Two-sided bounds on the four lowest S levels of charges −2/3, −1/3, +1 with masses 1, 3, ∞

Particles 1, 2 and 3 have charges −2/3, −1/3, +1 and masses 1, 3, ∞, and move in continuous space. With ħ = 1,
H = p₁²/2 + p₂²/6 − 2/(3r₁) − 1/(3r₂) + 2/(9r₁₂),
where r₁ and r₂ are measured from particle 3.
The S sector has L = 0 and even parity. Its continuum starts at E∞ = −2/9, the 1s energy of the pair (1, 3). Enclose its lowest levels E₁ ≤ E₂ ≤ E₃ ≤ E₄, relative to the binding energies Bₖ = E∞ − Eₖ.

Bounds and the final ranges are rounded outwards (lower ends down, upper ends up). Gaps, shortfalls and percentages in the text come from the printed numbers, unless stated otherwise.

Dropping the repulsion. Removing the positive term 2/(9r₁₂) lowers every level and leaves the hydrogenic energies −2/(9n₁²) − 1/(6n₂²), of which those with both particles above 1s lie in the continuum. So E₁ ≥ −0.388889 (1s1s), E₂ ≥ −0.263889 (1s2s), E₃ ≥ −0.240741 (1s3s), E₄ ≥ −0.232639 (1s4s) and E₅ ≥ −0.228889 (1s5s). Particle 1's orbital is named first. The radial functions begin 1s ∝ exp(−(2/3)r₁), 1s ∝ exp(−r₂), 2s ∝ (1 − 0.5r₂) exp(−0.5r₂), 3s ∝ (1 − (2/3)r₂ + (2/27)r₂²) exp(−(1/3)r₂) and 4s ∝ (1 − 0.75r₂ + 0.125r₂² − 0.00521r₂³) exp(−0.25r₂).

Bazley's projection. Part of the repulsion can be put back: summed over the lowest j of these states, Cauchy–Schwarz gives 1/r₁₂ ≥ Σ |m⟩(D⁻¹)ₘₙ⟨n| with Dₘₙ = ⟨m|r₁₂|n⟩. For 1s1s, 1s2s, 1s3s and 1s4s,
D ≈ [2.78, −0.388, −0.160, −0.0950; −0.388, 6.46, −1.74, −0.726; −0.160, −1.74, 13.7, −3.74; −0.0950, −0.726, −3.74, 24.1],
(2/9)D⁻¹ ≈ [0.0808, 0.00544, 0.00184, 7.69e-4; 0.00544, 0.0363, 0.00520, 0.00192; 0.00184, 0.00520, 0.0177, 0.00291; 7.69e-4, 0.00192, 0.00291, 0.00973],
whose diagonal keeps 73%, 83%, 83% and 78% of their mean repulsions 0.110, 0.0439, 0.0213 and 0.0125. Adding such a matrix, unrounded, to the j energies and diagonalizing gives the bounds below, for some of the j tried. States left out keep their energies, and are named in brackets where they set a bound.
j | up to | E₁ ≥ | E₂ ≥ | E₃ ≥ | E₄ ≥ | E₅ ≥
1 | 1s1s | −0.308896 | −0.263889 (1s2s) | −0.240741 (1s3s) | −0.232639 (1s4s) | −0.228889 (1s5s)
2 | 1s2s | −0.308516 | −0.240741 (1s3s) | −0.232639 (1s4s) | −0.228906 | −0.228889 (1s5s)
4 | 1s4s | −0.308401 | −0.230816 | −0.228889 (1s5s) | −0.226852 (1s6s) | −0.225624 (1s7s)
5 | 1s5s | −0.308385 | −0.230816 | −0.226852 (1s6s) | −0.225624 (1s7s) | −0.225224
6 | 1s6s | −0.308376 | −0.230815 | −0.225624 (1s7s) | −0.225225 | −0.224827 (1s8s)
9 | 1s9s | −0.308364 | −0.230814 | −0.225225 | −0.223889 (1s10s) | −0.223744
10 | 1s10s | −0.308362 | −0.230814 | −0.225225 | −0.223744 | −0.223600 (1s11s)
11 | 1s11s | −0.308361 | −0.230814 | −0.225225 | −0.223744 | −0.223380 (1s12s)
12 | 1s12s | −0.308360 | −0.230814 | −0.225225 | −0.223744 | −0.223209 (1s13s)
13 | 1s13s | −0.308359 | −0.230814 | −0.225225 | −0.223744 | −0.223141
16 | 1s16s | −0.308357 | −0.230813 | −0.225225 | −0.223744 | −0.223141

Temple and Lehmann. Take the bound on E₅ as ρ = −0.223141. No level lies between E₄ and ρ, so (H − E₄)(H + 0.223141) ≥ 0. Any ψ with ⟨H⟩ < −0.223141 and variance σ² then gives E₄ ≥ ⟨H⟩ − σ²/(−0.223141 − ⟨H⟩). Temple's bound uses the fourth Rayleigh–Ritz function, and Lehmann's the function that maximizes the right-hand side, among
ψ = P(Ω) exp(−0.667r₁ − 0.064r₂) + P(Ω − 1) exp(−0.085r₁ − r₂) + P(Ω − 2) exp(−0.77r₁ − 0.77r₂),
where each P(n) is any polynomial of degree n in r₁, r₂, r₁₂ (absent for n < 0). For φ = exp(−0.667r₁ − 0.064r₂), with θᵢ the angle at particle i,
Hφ/φ ≈ −0.22313 + 3.33e-4/r₁ − 0.312/r₂ + 2/(9r₁₂),
[H, r₁₂]φ/φ ≈ −4/(3r₁₂) + 0.667 cos θ₁ + 0.0213 cos θ₂,
so a factor 1 + (1/6)r₁₂ cancels φ's pole at r₁₂ = 0. The table gives the Ritz upper bound, that function's variance, the two lower bounds, and the gap from Lehmann to Ritz.
Ω | terms | Ritz | σ² | Temple | Lehmann | gap/B₄ | seconds
1 | 5 | −0.0018 | 0.0187 | – | – | – | 0.01
2 | 15 | −0.22334 | 2.50e-4 | −1.5 | −0.2246 | 0.88 | 0.02
3 | 34 | −0.22357 | 4.39e-5 | −0.33 | −0.22385 | 0.19 | 0.05
4 | 65 | −0.223635 | 1.00e-5 | −0.244 | −0.22377 | 0.094 | 0.1
5 | 111 | −0.223654 | 2.48e-6 | −0.2285 | −0.223728 | 0.052 | 0.5
6 | 175 | −0.223658 | 3.97e-7 | −0.22443 | −0.223698 | 0.028 | 1
7 | 260 | −0.223658 | 7.08e-8 | −0.22380 | −0.223673 | 0.010 | 4
Up to Ω = 1 the Ritz value exceeds −0.223141, so no lower bound is given. Interval arithmetic certifies −0.223673 ≤ E₄ ≤ −0.223658, and the upper bound gives the scale B₄ ≈ 0.001436.

A certificate of 11 terms:
ψ = (1 − 0.42r₂ − 0.01r₁ + 0.036r₂² + 0.00096r₁r₂ + 0.000098r₁₂² − 0.00071r₂³ − 0.000018r₁r₂r₁₂ − 0.0000017r₁₂³) exp(−0.667r₁ − 0.064r₂) + (−0.52r₂ + 0.078r₁₂) exp(−0.77r₁ − 0.77r₂)
has ⟨H⟩ ≈ −0.223466 and σ² ≈ 1.35e-7. Subtracting 1.35e-7/0.000325 gives E₄ ≥ −0.22389, which is 0.16 B₄ short of the upper bound. Refitting without each term in turn, with unrounded coefficients, multiplies the shortfall by 1.4, 1.7, 1.1, 2.5, 1.3, 1.0, 4.1, 1.5, 1.0, 1.1, 1.0. With so few terms the bound is still weaker than Bazley's −0.223744.

What mattered for E₄. With the space at Ω = 5 restricted in one way at a time, the unrounded bounds lie this far from the unrounded Ritz value at Ω = 7, in units of B₄:
restriction | terms | Ritz above | Lehmann below
full space | 111 | 0.0033 | 0.048
without exp(−0.085r₁ − r₂) | 76 | 0.0040 | 0.051
without exp(−0.77r₁ − 0.77r₂) | 91 | 0.064 | 0.064
no r₁₂ in P | 46 | 0.011 | 0.074
even powers of r₁₂ in P | 69 | 0.0049 | 0.063
P linear in r₁₂ | 77 | 0.0035 | 0.056
P quadratic in r₁₂ | 96 | 0.0033 | 0.048
exact cusps for each exponential | 67 | 0.11 | 0.11

Level 3. The lower bound on E₄, rounded down, now serves as ρ = −0.22368, with
ψ = P(Ω) exp(−0.667r₁ − 0.11r₂) + P(Ω − 1) exp(−0.15r₁ − r₂) + P(Ω − 2) exp(−0.77r₁ − 0.77r₂). Its first term has Hφ/φ ≈ −0.22446 + 3.33e-4/r₁ − 0.297/r₂ + 2/(9r₁₂).
Ω | terms | Ritz | σ² | Temple | Lehmann | gap/B₃ | seconds
1 | 5 | −0.2101 | 0.00188 | – | – | – | 0.01
2 | 15 | −0.2248 | 3.80e-5 | −0.259 | −0.2263 | 0.54 | 0.02
3 | 34 | −0.22496 | 1.33e-5 | −0.236 | −0.22520 | 0.087 | 0.08
4 | 65 | −0.224984 | 1.91e-6 | −0.2265 | −0.225041 | 0.021 | 0.2
5 | 111 | −0.224985 | 3.71e-7 | −0.22527 | −0.225023 | 0.014 | 0.6
6 | 175 | −0.224986 | 5.81e-8 | −0.225031 | −0.225003 | 0.0062 | 2
7 | 260 | −0.2249861 | 2.15e-8 | −0.225003 | −0.2249928 | 0.0024 | 4
Up to Ω = 1 the Ritz value exceeds −0.22368, so no lower bound is given. So −0.2249928 ≤ E₃ ≤ −0.2249861, and the upper bound gives the scale B₃ ≈ 0.002764.

A certificate of 10 terms:
ψ = (1 − 0.52r₂ − 0.0088r₁ + 0.084r₂² + 0.0015r₁r₁₂ − 0.0032r₂³ − 0.000052r₁r₂r₁₂ − 0.0000085r₂r₁₂²) exp(−0.667r₁ − 0.11r₂) + (−1.3 − 0.12r₁) exp(−0.77r₁ − 0.77r₂)
has ⟨H⟩ ≈ −0.224299 and σ² ≈ 6.06e-7. Subtracting 6.06e-7/0.000619 gives E₃ ≥ −0.22528, which is 0.11 B₃ short of the upper bound. Refitted without each term in turn, the shortfall grows by factors of 1.3, 1.6, 1.0, 2.5, 1.1, 4.9, 1.2, 1.1, 1.1, 1.1. With so few terms the bound is still weaker than Bazley's −0.225225.

Where the slack in E₃ is. By quadrature, each range of the larger distance holds these shares of the Ritz function's probability and variance:
max(r₁, r₂) | probability at Ω = 5 | σ² at Ω = 2 | σ² at Ω = 5
below 0.8 | < 0.1% | 29.1% | 34.6%
0.8 to 5 | 1.2% | 60.0% | 43.8%
5 to 30 | 48.9% | 9.5% | 15.4%
30 to 80 | 49.9% | 1.4% | 4.7%
above 80 | < 0.1% | < 0.1% | 1.5%

Level 2. The lower bound on E₃, rounded down, now serves as ρ = −0.225, with
ψ = P(Ω) exp(−0.667r₁ − 0.28r₂) + P(Ω − 1) exp(−0.38r₁ − r₂) + P(Ω − 2) exp(−r₁ − r₂). Its first term has Hφ/φ ≈ −0.23551 + 3.33e-4/r₁ − 0.24/r₂ + 2/(9r₁₂).
Ω | terms | Ritz | σ² | Temple | Lehmann | gap/B₂ | seconds
1 | 5 | −0.2293 | 2.60e-4 | −0.290 | −0.259 | 4.0 | 0.01
2 | 15 | −0.2295 | 4.23e-5 | −0.2389 | −0.2329 | 0.46 | 0.02
3 | 34 | −0.22961 | 8.08e-6 | −0.2314 | −0.23032 | 0.096 | 0.06
4 | 65 | −0.229617 | 7.47e-7 | −0.22978 | −0.229702 | 0.011 | 0.2
5 | 111 | −0.229617 | 1.12e-7 | −0.229642 | −0.229632 | 0.0020 | 0.6
6 | 175 | −0.2296175 | 2.96e-8 | −0.2296240 | −0.2296209 | 4.6e-4 | 1
7 | 260 | −0.2296175 | 1.07e-8 | −0.2296199 | −0.2296187 | 1.6e-4 | 4
At Ω = 2, by the unrounded values, Lehmann gives up about 2.1e-4 in ⟨H⟩ to cut σ² from 4.23e-5 to 1.51e-5. So −0.2296187 ≤ E₂ ≤ −0.2296175, and the upper bound gives the scale B₂ ≈ 0.007395.

A certificate of 9 terms:
ψ = (1 − 0.52r₂ − 0.1r₁₂ + 0.00068r₁r₂ − 0.0093r₂³) exp(−0.667r₁ − 0.28r₂) + (1.6 + 0.14r₁₂) exp(−0.38r₁ − r₂) + (−0.37r₁ + 0.47r₁₂) exp(−r₁ − r₂)
has ⟨H⟩ ≈ −0.22900 and σ² ≈ 1.561e-5. Subtracting 1.561e-5/0.004 gives E₂ ≥ −0.2330, which is 0.46 B₂ short of the upper bound. Refitted without each term in turn, the shortfall grows by factors of 1.3, 1.3, 1.8, 1.0, 2.7, 1.5, 1.2, 1.2, 1.4. With so few terms the bound is still weaker than Bazley's −0.230813.

Lehmann's bound on E₂ at Ω = 5, with other proved values of ρ, each rounded down, and its shortfall from the upper bound −0.2296175:
level that ρ bounds, and how | ρ | E₂ ≥ | shortfall/B₂
E₃, Bazley, j = 4 | −0.228889 | −0.229706 | 0.012
E₃, Bazley, j = 16 | −0.22523 | −0.229632 | 0.0020
E₃, as above | −0.225 | −0.229632 | 0.0020
Lehmann's method can also skip a level. Bazley gives E₄ ≥ −0.22375, and if (H − E)(H + 0.22375) is negative on a two-dimensional space, then two levels lie in between, so E₂ > E. At Ω = 5 that gives E₂ ≥ −0.229629, and cuts the shortfall from 0.0020 to 0.0016 B₂.

Level 1. The lower bound on E₂, rounded down, now serves as ρ = −0.2297, with
ψ = P(Ω) exp(−0.667r₁ − 0.78r₂) + P(Ω − 1) exp(−0.69r₁ − r₂) + P(Ω − 1) exp(−1.7r₁ − 1.7r₂). Its first term has Hφ/φ ≈ −0.32384 + 3.33e-4/r₁ − 0.0733/r₂ + 2/(9r₁₂).
Ω | terms | Ritz | σ² | Temple | Lehmann | gap/B₁ | seconds
0 | 1 | −0.281 | 0.00839 | −0.45 | −0.45 | 2.5 | 0.01
1 | 6 | −0.2892 | 0.00154 | −0.316 | −0.303 | 0.20 | 0.01
2 | 18 | −0.29061 | 1.38e-4 | −0.2929 | −0.29162 | 0.015 | 0.03
3 | 40 | −0.290670 | 1.12e-5 | −0.29086 | −0.290753 | 0.0012 | 0.1
4 | 75 | −0.2906724 | 9.00e-7 | −0.290688 | −0.2906805 | 1.2e-4 | 0.3
5 | 126 | −0.2906725 | 1.23e-7 | −0.2906746 | −0.2906737 | 1.8e-5 | 0.8
6 | 196 | −0.290672589 | 2.90e-8 | −0.29067307 | −0.29067284 | 3.7e-6 | 2
7 | 288 | −0.290672590 | 9.79e-9 | −0.29067276 | −0.290672674 | 1.2e-6 | 5
So −0.290672674 ≤ E₁ ≤ −0.290672590, and the upper bound gives the scale B₁ ≈ 0.06845.

A certificate of 8 terms:
ψ = (1 − 0.222r₂ − 0.0436r₁ + 0.0176r₁r₂ − 0.00996r₁r₁₂) exp(−0.667r₁ − 0.78r₂) + (−1.54 − 0.0789r₁₂ + 0.00685r₁₂²) exp(−0.69r₁ − r₂)
has ⟨H⟩ ≈ −0.29016 and σ² ≈ 1.30e-4. Subtracting 1.30e-4/0.06046 gives E₁ ≥ −0.2924, which is 0.025 B₁ short of the upper bound. Refitted without each term in turn, the shortfall grows by factors of 2.2, 2.6, 4.1, 3.9, 3.2, 4.1, 15, 2.0.

Uncertified moments of three trial functions for E₁, where a cusp is the mean logarithmic slope of ψ at contact:
function | Ritz, Ω = 1 | Lehmann, Ω = 1 | Ritz, Ω = 7
⟨r₁⟩ | 2.607 | 2.489 | 2.755
⟨r₂⟩ | 1.816 | 2.155 | 1.780
⟨r₁₂⟩ | 3.404 | 3.571 | 3.499
⟨1/r₁₂⟩ | 0.4000 | 0.3821 | 0.3889
cusp in r₁ (Kato's value: −2/3) | −0.6059 | −0.6567 | −0.6667
cusp in r₂ (Kato's value: −1) | −0.9463 | −0.9845 | −1.000
cusp in r₁₂ (Kato's value: 1/6) | 0.112 | 0.130 | 0.166

Bazley's slack. At j = 16, with an eigenvector of about 0.997 1s1s − 0.067 1s2s − 0.019 1s3s − 0.0091 1s4s + …, the bound E₁ ≥ −0.308357 falls short of the best upper bound by 0.26 B₁. By the unrounded bounds, adding the single state 2s2s recovers 0.065% of the shortfall, 2p2p 1.1%, 2s3s 0.0087%, 2p3p 0.14%, 3s2s 0.0075% and 3p2p 0.11%. These gains needn't add, and these states together recover 1.9%.

What follows. Far out, particle 2 feels −1/(9r) and has reduced mass 3, so B = 0.0185185185…/ν² defines an effective quantum number ν. The last 3 columns show how far each lower bound falls short of the best upper one, divided by that level's scale.
k | Bₖ | ν | no repulsion | Bazley | Lehmann
1 | 0.068450367 to 0.068450452 | 0.520 to 0.521 | 1.4 | 0.26 | 1.2e-6
2 | 0.0073952 to 0.0073965 | 1.582 to 1.583 | 4.6 | 0.16 | 1.6e-4
3 | 0.0027638 to 0.0027706 | 2.585 to 2.589 | 5.7 | 0.086 | 0.0024
4 | 0.001435 to 0.001451 | 3.57 to 3.60 | 6.3 | 0.060 | 0.010